Consistent marginals for the spin-(½, 1) Ising–Heisenberg two-leg ladder with a field along z

Each cell n ∈ ℤ has spins aₙ and bₙ of lengths ½ and 1 (ħ = 1), and

H = Σₙ [aₙ·aₙ₊₁ + bₙ·bₙ₊₁ + aᶻₙbᶻₙ − 1.5 (aᶻₙ + bᶻₙ)].

Bound the ground-state energy per cell, e, by requiring a cluster's density matrix to look translation invariant.

Gaps and percentages come from the printed, rounded numbers, unless stated otherwise.

On the consecutive sites b₁, a₂, b₂, a₃, b₃ (written b₁…b₃), sharing each term equally among its copies gives

K = a₂·a₃ + (1/2) (b₁·b₂ + b₂·b₃ + aᶻ₂bᶻ₂ + aᶻ₃bᶻ₃) − (3/4) (aᶻ₂ + aᶻ₃) − (1/2) (bᶻ₁ + bᶻ₂ + bᶻ₃),

whose translates add up to H. The lowest sectors of K begin at −2.305 for total Sᶻ = 0 (26 states), −2.8753 for 1 (22) and −2.449 for 2 (13). So e ≥ −2.876 (bounds are verified and rounded outwards). Averaged over translations, the true state has the same reduced density matrix (marginal) on b₁a₂b₂ and b₂a₃b₃, and minimizing ⟨K⟩ under that condition raises the bound to −2.446. To see what matters, each row below requires one more operator to have the same mean on all its copies in the cluster. Each was picked for its gain and simplicity, from up to 13 tried at that step. Any last rows that gained almost nothing are left out.

operator | copies' means in the previous optimal density matrix | e ≥ | part of the full gain so far | lost if only this row is dropped (from unrounded values)
bᶻₙ | 0.80, −0.62, 0.82 | −2.518 | 83% | 13%
bᶻₙaᶻₙ₊₁(bᶻₙ₊₁)² | 0.069, 0.102 | −2.511 | 85% | 3%
bᶻₙ(bᶻₙ₊₁)² | 0.088, 0.017 | −2.505 | 86% | 2%
bˣₙaᶻₙ₊₁bˣₙ₊₁ + bʸₙaᶻₙ₊₁bʸₙ₊₁ | −0.07, 0.06 | −2.500 | 87% | 8%
aᶻₙ | −0.030, 0.030 | −2.485 | 91% | 6%
aᶻₙ(bᶻₙ)² | 0.009, −0.034 | −2.470 | 94% | 3%

The multipliers of these conditions add terms that cancel between translates. Rounded, they give the certificate

K′ = a₂·a₃ + 0.5 b₁·b₂ + 0.5 b₂·b₃ + 0.5 aᶻ₂bᶻ₂ + 0.5 aᶻ₃bᶻ₃ − 1.85 aᶻ₂ + 0.35 aᶻ₃ − 0.4 bᶻ₁ − 0.8 bᶻ₂ − 0.3 bᶻ₃ − 0.4 bᶻ₁aᶻ₂(bᶻ₂)² + 0.4 bᶻ₂aᶻ₃(bᶻ₃)² + 0.1 bᶻ₁(bᶻ₂)² − 0.1 bᶻ₂(bᶻ₃)² − 0.75 (bˣ₁aᶻ₂bˣ₂ + bʸ₁aᶻ₂bʸ₂) + 0.75 (bˣ₂aᶻ₃bˣ₃ + bʸ₂aᶻ₃bʸ₃) + 0.55 aᶻ₂(bᶻ₂)² − 0.55 aᶻ₃(bᶻ₃)².

The lowest sectors of K′ begin at −2.462 for total Sᶻ = 0, −2.481 for 1 and −2.4941 for 2. So e ≥ −2.495. The last row's −2.470 uses the multipliers before rounding, and the full −2.446 uses all the conditions, in separate certificates.

Matrix-product states of bond dimension χ give e ≤ −1.999 (χ = 2), −2.111 (χ = 4), −2.141 (χ = 8), −2.152 (χ = 16) and −2.156 (χ = 32). The best product state found has −1.750, so the correlation energy is about 0.406. The table's three lower bounds impose no condition, equal means for the terms of H, and equal marginals. The gap from the third to −2.156 is given relative to the correlation energy.

best cluster tried of each length | states | no condition | terms of H | marginals | gap | time
a₁…b₂ | 36 | −2.832 | −2.832 | −2.832 | 167% | 0.07 s
b₁…b₃ | 108 | −2.876 | −2.517 | −2.446 | 71% | 0.1 s
b₁…a₄ | 216 | −2.999 | −2.400 | −2.341 | 46% | 0.3 s
b₁…b₄ | 648 | −2.532 | −2.316 | −2.267 | 27% | 2 s

Hence −2.267 ≤ e ≤ −2.156. The lower bound comes from the marginals on b₁…b₄, by a separate certificate that is not printed. On b₁…b₄, operators outside H close 31% of the gap left at −2.316.

uncertified mean (a selection) | optimum on 5 spins | on 7 | trial state
aₙ·aₙ₊₁ | −0.705 | −0.405 | −0.344
bₙ·bₙ₊₁ | −1.284 | −1.268 | −1.211
aᶻₙbᶻₙ | −0.050 | −0.035 | −0.090
aᶻₙ | 0.017 | 0.155 | 0.139
bᶻₙ | 0.255 | 0.218 | 0.202
bᶻₙaᶻₙ₊₁(bᶻₙ₊₁)² | 0.036 | 0.044 | 0.084
bᶻₙ(bᶻₙ₊₁)² | 0.082 | 0.060 | 0.064
bˣₙaᶻₙ₊₁bˣₙ₊₁ + bʸₙaᶻₙ₊₁bʸₙ₊₁ | −0.020 | −0.174 | −0.149

The optimum has entropy 1.15 bits on b₁…b₃ but 2.66 on b₁a₂b₂, a drop that no translation-invariant state can have. On b₁…b₄ the drop is 1.2 bits.

With coefficient g on O = aᶻₙ + bᶻₙ, equal marginals within b₁…a₄ and freshly optimized trial states with χ ≤ 16 give:

g | e ≥ | e ≤ | product state | gap | ⟨O⟩ at the optimum | in the trial state
−0.375 | −2.168 | −2.097 | −1.750 | 20% | 0.010 | 0.000
−0.75 | −2.175 | −2.097 | −1.750 | 22% | 0.029 | 0.000
−1.5 | −2.341 | −2.152 | −1.750 | 47% | 0.438 | 0.343
−2.25 | −2.712 | −2.530 | −2.263 | 68% | 0.500 | 0.673
−3 | −3.280 | −3.190 | −3.031 | 57% | 0.937 | 1.008